Closed-form bounds for a benzenoid C₃₀H₁₆ hydrocarbon of eight rings in the Hubbard model

The molecule is C₃₀H₁₆, with the SMILES c1ccc2c(c1)cc1cccc3c4cc5cccc6ccc7ccc(c2c13)c4c7c65. Its 30 carbons, numbered in that order, have one π orbital each, and the 37 bonds are 1–2–3–4–5–6, 7–8–…–27, 28–29–30, 1–6, 4–26, 5–7, 8–27, 12–27, 13–28, 15–30, 19–30, 22–29 and 25–28. The Hamiltonian is H = −t Σ hᵢⱼ + U Σ nᵢ↑nᵢ↓, where hᵢⱼ = Σσ (c†ᵢσ cⱼσ + h.c.) hops along a bond. Here t = 1 and U = 3, so energies are in units of t.

We bracket E₀, the lowest energy of this finite lattice model with 30 π electrons, from the bond graph and its spectrum. Working figures are rounded, while bounds come from interval arithmetic.

Bounds are rounded outwards (lower ones down, upper ones up), and working figures to the nearest. Gaps and percentages come from the printed bounds, and a percentage after “at least” is rounded down.

The graph is bipartite, with the 15 atoms 1, 3, 5, 8, 10, 12, 14, 16, 18, 20, 22, 24, 26, 28 and 30 on one sublattice and 15 on the other, so by Lieb's theorem the ground state has spin 0. Its adjacency matrix A has no zero eigenvalues, and the eigenvalues are ±x, where y = x² solves y¹⁵ − 37y¹⁴ + 608y¹³ − … − 576 = 0. So x = 2.6671, 2.4273, 2.0991, 2.0298, 1.8292, 1.6022, 1.4509, 1.3223, 1.1700, 1.1630, 1, 0.9017, 0.8282, 0.6535 and 0.2330. Dropping the repulsion gives E₀ ≥ −2Σx ≥ −42.755.

At half filling the repulsion equals 1.5Σ(nᵢ − 1)². Give each atom all of its repulsion and half of each hop. Its d neighbours act as one orbital with hopping √d/2, so that star's lowest energy is 0.75 − √(0.5625 + d). With 16 of degree 2 and 14 of degree 3, E₀ ≥ −16×0.8508 − 14×1.1375 = −29.5378.

Langer and Mattis's bound splits H − 22.5 by spin, into two copies of Tσ + 0.75Σsᵢ(nᵢσ − ½), where Tσ is one spin's hopping and sᵢ = 2nᵢ,−σ − 1 = ±1 is conserved. With s the diagonal matrix of those signs, each is at least −½tr√(A² + 0.5625 − 0.75(As + sA)). Changing sign on one sublattice reverses only the last term, so by concavity it can be dropped:
E₀ ≥ 22.5 − tr√(A² + 0.5625) ≈ 22.5 − 2(2.7705 + 2.5405 + 2.2291 + 2.1639 + 1.9770 + 1.7691 + 1.6333 + 1.5202 + 1.3897 + 1.3839 + 1.2500 + 1.1728 + 1.1173 + 0.9948 + 0.7854) = −26.8950, and the certified bound is E₀ ≥ −26.895.

For upper bounds, let the two spins fill the negative levels of −A with opposite staggered potentials ±Δ. At Δ = 0.8, with ω = √(x² + Δ²), each eigenvalue ±x contributes −x²/ω to the hopping energy and Δ/ω to the total staggered moment.

x | eigenvalues | ω | x²/ω | Δ/ω
2.6671 | 2 | 2.7845 | 2.5546 | 0.2873
2.4273 | 2 | 2.5557 | 2.3054 | 0.3130
2.0991 | 2 | 2.2464 | 1.9615 | 0.3561
2.0298 | 2 | 2.1818 | 1.8884 | 0.3667
1.8292 | 2 | 1.9965 | 1.6759 | 0.4007
1.6022 | 2 | 1.7908 | 1.4335 | 0.4467
1.4509 | 2 | 1.6568 | 1.2706 | 0.4829
1.3223 | 2 | 1.5455 | 1.1313 | 0.5176
1.1700 | 2 | 1.4174 | 0.9658 | 0.5644
1.1630 | 2 | 1.4116 | 0.9582 | 0.5667
1.0000 | 2 | 1.2806 | 0.7809 | 0.6247
0.9017 | 2 | 1.2054 | 0.6745 | 0.6637
0.8282 | 2 | 1.1515 | 0.5957 | 0.6947
0.6535 | 2 | 1.0330 | 0.4134 | 0.7744
0.2330 | 2 | 0.8332 | 0.0652 | 0.9602

The hopping energy is −37.3498, and the moment per atom is m = 0.53465. Each atom's double occupancy is (1 − mᵢ²)/4, and uneven moments only lower the total, so this spin-density wave's repulsion is at most 22.5(1 − m²) ≈ 16.0684, and E₀ ≤ −21.281. A self-consistent unrestricted determinant reaches −21.343, with |n↑ − n↓| = 0.63 (7), 0.62 (14), 0.60 (9, 16, 18), 0.59 (6, 11, 20, 21, 23), 0.58 (3, 24), 0.57 (1, 2, 10), 0.56 (17), 0.49 (26), 0.48 (12, 13), 0.47 (4, 25), 0.46 (5, 8, 15, 19, 22, 27, 28, 30) and 0.45 (29) on the atoms in brackets.

The free determinant Φ can also be mixed with Σ(nᵢ↑ − ½)(nᵢ↓ − ½)Φ. Φ's bond orders pᵢⱼ = (sign A)ᵢⱼ run from 0.420 on 12–13 to 0.767 on 20–21. Before rounding, they have Σp⁴ = 4.7563 over all pairs and Σp³ = 7.5734 over bonds. By Wick's theorem the new state has norm² v = (30 + 2×4.7563)/16 = 2.4695, and lies (42.7546 + 2×7.5734)/(4v) = 5.8617 above Φ. This two-state mixture has about −20.2546 + 2.93085 − √(2.93085² + 9v), and gives E₀ ≤ −22.874.

A product of singlets puts the six-electron ground state on the hexagons {1, 2, 3, 4, 5, 6}, {8, 9, 10, 11, 12, 27}, {15, 16, 17, 18, 19, 30} and {22, 23, 24, 25, 28, 29} (at most −4.4333 each) and the two-electron one on 13–14 and 20–21 (1.5 − √6.25 = −1.0000 each), and leaves one electron on each of atoms 7 and 26. The other 11 bonds average to zero, so E₀ ≤ −19.733.

With the two-state mixture, −26.895 ≤ E₀ ≤ −22.874, a gap of 18% of that state's binding energy from separate atoms. A matrix-product state of bond dimension 200 reaches −24.429, so at least 38% of that gap is on the upper side. The ground state is also a trial state at any other U′, with energy E₀ + (U′ − 3)D, where D = Σ⟨nᵢ↑nᵢ↓⟩. Langer and Mattis's bound is −36.146 at U′ = 1 and −17.821 at U′ = 6.5, so (−17.821 + 24.429)/3.5 ≤ D ≤ (−24.429 + 36.146)/2. The mean double occupancy D/30 therefore lies between 0.062 and 0.196.